Sum-rule bounds on the π polarizability of 3-borylaniline

3-Borylaniline, C₆H₈BN, is the planar ring C(NH₂)–CH–C(BH₂)–CH–CH–CH, numbered 1 to 6 in that order, with N7 on C1 and B8 on C3. The ring atoms lie on a circle in the yz plane, with z pointing from its centre to C1 and numbers increasing from +z towards +y, and outside bonds are radial (120° angles within substituents). It has C1–C2 = 1.41, C2–C3 = 1.41, C3–C4 = 1.41, C4–C5 = 1.40, C5–C6 = 1.40, C6–C1 = 1.41, C1–N7 = 1.38, C3–B8 = 1.54, N–H = 1.01, C–H = 1.09 and B–H = 1.19 Å. Ĥ is the Coulomb Hamiltonian of 8 π electrons (48 more are frozen) in 8 orbitals: π₁² π₂² π₃² π₄² of Hartree–Fock (RHF) in cc-pVDZ, and the 4 virtual π combinations closest to the STO-3G space. Its rounded integrals define a finite-basis problem, not the continuum one. Energies are in Eh, with totals counted from E(RHF) = −311.010 Eh. The Fock levels are π₁ −0.531 (31% on N7), π₂ −0.442 (39% on N7), π₃ −0.339 (26% on C6), π₄ −0.283 (26% on C4), π₅ 0.158 (50% on B8), π₆ 0.256 (29% on C5), π₇ 0.322 (37% on B8) and π₈ 0.486 (23% on C3). Percentages are uncertified weights of orbitals on atoms and, below, of vectors in excitations i → a of the RHF determinant (only the largest are listed).

ψ is the lowest of 1764 ¹A′ states (in Cs). An excited state n, at ω above it, has strength s = |⟨n|Z|ψ⟩|², where Z sums the electrons' coordinates. Bound α_zz = 2Σs/ω, and likewise α_yy, in atomic units, from the sums m_k = Σsωᵏ, which are expectation values in ψ, and a sharp floor under ω. Bounds are rounded outwards. Widths are taken from the printed bounds; other table entries, intermediate steps and diagnostics use unrounded values.

Z takes ψ into 1763 excited ¹A′ states, as 32% π₄ → π₆, 27% π₃ → π₅ and 15% π₄ → π₇. The lowest (53% π₄ → π₅) has ω ≥ Δ = 0.218. Both ψ and Δ come from an untimed diagonalization, and are then verified. The sums are m₀ = 6.24949, m₁ = 2.41212, m₂ = 0.980701 and m₃ = 0.432053. Putting every ω at Δ gives Unsöld's α_zz ≤ 2m₀/Δ = 12.499/0.218 ≈ 57.4. The mean is a₁ = m₁/m₀ = 0.38597, so by convexity α_zz ≥ 12.499/0.38597 ≈ 32.3. With the variance b₁² = m₂/m₀ − a₁² ≈ 0.00795, the worst case is a 2×2 matrix with elements a₁, b₁ and a* that has one level at Δ. That needs a* = 0.218 + 0.00795/(0.38597 − 0.218) ≈ 0.2653, so α_zz ≤ 12.499/(0.38597 − 0.00795/0.2653) ≈ 35.2. From m₃ the true element is a₂ ≈ 0.6913, and 12.499/(0.38597 − 0.00795/0.6913) ≈ 33.37 is a lower bound again. In general the sums through m_2k fix k Lanczos steps, and α_zz = 2m₀/(a₁ − b₁²/(a₂ − b₂²/…)). As the derivatives of 1/ω alternate in sign, this is too low when cut off after a_k (Gauss), and too high when closed by the a* that puts a pole at Δ (Radau):
k | a_k | b_k | a* | α_zz ≥ | ≤ | width/middle
1 | 0.3860 | 0.08917 | 0.2653 | 32.3 | 35.2 | 8.6%
2 | 0.6913 | 0.3105 | 0.4443 | 33.37 | 33.86 | 1.5%
3 | 0.9718 | 0.3996 | 0.5208 | 33.55 | 33.66 | 0.33%
4 | 1.163 | 0.4471 | 0.5294 | 33.584 | 33.607 | 0.068%
5 | 1.165 | 0.6183 | 0.8198 | 33.5920 | 33.5991 | 0.021%

The 5 steps take 13 ms. At k = 2, Gauss puts the rounded strengths 5.823 at 0.362 and 0.426 at 0.715, and Radau 0.557 at 0.218, 5.571 at 0.391 and 0.122 at 0.912. The uncertified spectrum's main lines are 2.61 at 0.329 (32% π₃ → π₅), 0.860 at 0.361 (35% π₄ → π₇) and 1.09 at 0.426 (23% π₃ → π₆). Radau's pole at Δ gives 15% of its bound, but the real level only 1.5% of α_zz. The upper side has 54% of the unrounded slack. The oscillator strengths sum to 2m₁ = 4.82, against 8 active electrons.

Y takes ψ into 1763 excited ¹A′ states, as 25% π₄ → π₅, 24% π₃ → π₆ and 19% π₃ → π₅. The lowest (53% π₄ → π₅) has ω ≥ Δ = 0.218. Here m₀ = 5.621, so α_yy ≤ 11.24/0.218 ≈ 51.6, and then:
k | a_k | b_k | a* | α_yy ≥ | ≤ | width/middle
1 | 0.3839 | 0.1001 | 0.2784 | 29.2 | 32.4 | 10%
2 | 0.6207 | 0.3189 | 0.5150 | 30.56 | 31.21 | 2.1%
3 | 0.8519 | 0.3463 | 0.5740 | 30.88 | 31.04 | 0.52%
4 | 1.141 | 0.4877 | 0.6376 | 30.946 | 30.984 | 0.12%

By each table's last row, the difference α_zz − α_yy lies in [2.6080, 2.6531], and its sign is settled at k = 2. At a frequency ν < 0.218, 2/ω becomes 1/(ω − ν) + 1/(ω + ν). At k = 5, the ν² coefficient of α_zz lies in [262.5, 264.2], and α_zz(ν) in:
ν | k = 1 | k = 2 | k = 5
0.065 | [33.3, 36.9] | [34.46, 35.17] | [34.742, 34.759]
0.13 | [36.5, 44.3] | [38.1, 40.3] | [38.774, 38.871]
0.2 | [44.2, 108.3] | [47.6, 71.1] | [49.6, 52.4]